Two atoms in a one-dimensional trap with a point barrier

Atoms A and B of masses 1 and 1 move on a continuous line, each in a harmonic trap with ħ = ω = 1, at whose centre sits a fixed point barrier C. Pairs repel by gδ(x − x′), with g(AB) = 10, g(AC) = 2 and g(BC) = 5. E is the lowest level of even parity.

Bounds are rounded outwards (lower ones down, upper ones up); a tiny safety margin can shift even round values. Gaps come from the printed numbers.

In mass-scaled coordinates this is a plane oscillator, where a pair of reduced mass μ makes a δ line of strength γ = g√μ: 10√(1/2) = 7.0711 for AB, 2√1 = 2.0000 for AC and 5√1 = 5.0000 for BC. Each ordering fills a wedge of angle φ, with cos²φ = (1/2) × 1/1² = 1/2 (45.00°) for BAC, cos²φ = (1/2) × 1/1² = 1/2 (45.00°) for ABC and φ = 90° for ACB. Free levels are 1, 3, 3, 3, 5, 5, 5, 5, …, and hard cores on all three pairs give 1 + 180°/90.00° in ACB, so 1 ≤ E ≤ 3.

In the free state with (0, 0) quanta along and across AB, √π V = 7.0711 + 2.0000 + 5.0000 ≈ 14.071, so first order estimates 1 + 14.071/√π = 8.939, beyond even the hard-core value.

Weinstein weakens each line by letting it act on only n Hermite modes. With G their free resolvent, each negative eigenvalue of 1/γ + G(ε) is a level lifted above ε. Take ε = 2.31 and the mode exp(−x²/2), which leaves 1.81 for the motion across. On one line G = Γ(−0.655)/2Γ(−0.155) = 0.2737. Between lines √π G = Σⱼ C(2j, j) 4⁻ʲ cos²ʲφ/(2j + 1 − ε):
AB and AC: −1/1.31 + (1/4)/0.69 + (3/32)/2.69 + (5/128)/4.69 + (35/2048)/6.69 + …, so the whole series gives G = −0.1997
AB and BC: −1/1.31 + (1/4)/0.69 + (3/32)/2.69 + (5/128)/4.69 + (35/2048)/6.69 + …, so G = −0.1997
AC and BC: −1/1.31, so G = −0.4307.
On AB, AC and BC, 1/γ + G = [[0.1414 + 0.2737, −0.1997, −0.1997], [−0.1997, 0.5000 + 0.2737, −0.4307], [−0.1997, −0.4307, 0.2000 + 0.2737]], with eigenvalues −0.014, 0.593 and 1.08. Of one free level under 2.31, none can stay, so E ≥ 2.31. At 2.36, [[0.465, −0.167, −0.167], [−0.167, 0.824, −0.415], [−0.167, −0.415, 0.524]] lifts zero of one, too few.

Rayleigh–Ritz with polynomials in each wedge's polar coordinates gives upper bounds. Gaps are relative to the shift from 1, about 1.66.
n | trial functions | lower | upper | gap | time
1 | 7 | 2.31 | 2.82 | 31% | 70 ms
2 | 19 | 2.632 | 2.665 | 2.0% | 80 ms
4 | 61 | 2.6555 | 2.6601 | 0.28% | 90 ms
8 | 127 | 2.6589 | 2.6601 | 0.072% | 0.14 s
16 | 271 | 2.65974 | 2.66005 | 0.019% | 0.30 s
32 | 433 | 2.659952 | 2.660048 | 0.0058% | 0.77 s
So 2.659952 ≤ E ≤ 2.660048. Eight modes give 2.378 without AB (whose trial ⟨V⟩ is 0.021), 2.207 without AC (whose trial ⟨V⟩ is 0.173) and 2.126 without BC (whose trial ⟨V⟩ is 0.094).

The same methods enclose the other low levels of this symmetry.
level | free | bounds (lower at n = 8) | all cores hard
second | 3 | [4.11508, 4.11521] | 1 + 180°/45.00° ≈ 5.000 in BAC
third | 3 | [4.42351, 4.42374] | 1 + 180°/45.00° ≈ 5.000 in ABC
fourth | 3 | [4.6082, 4.6115] | 3 + 180°/90.00° ≈ 5.000 in ACB
fifth | 5 | [5.000000, 5.000001] | 1 + 360°/90.00° ≈ 5.000 in ACB
sixth | 5 | [6.03785, 6.03818] | 3 + 180°/45.00° ≈ 7.000 in BAC

Scaling all couplings:
g(AB), g(AC), g(BC) | lower at n = 16 | upper
1, 0.2, 0.5 | 1.605779 | 1.605841
5, 1, 2.5 | 2.41126 | 2.41160
20, 4, 10 | 2.81626 | 2.81652
100, 20, 50 | 2.96090 | 2.96107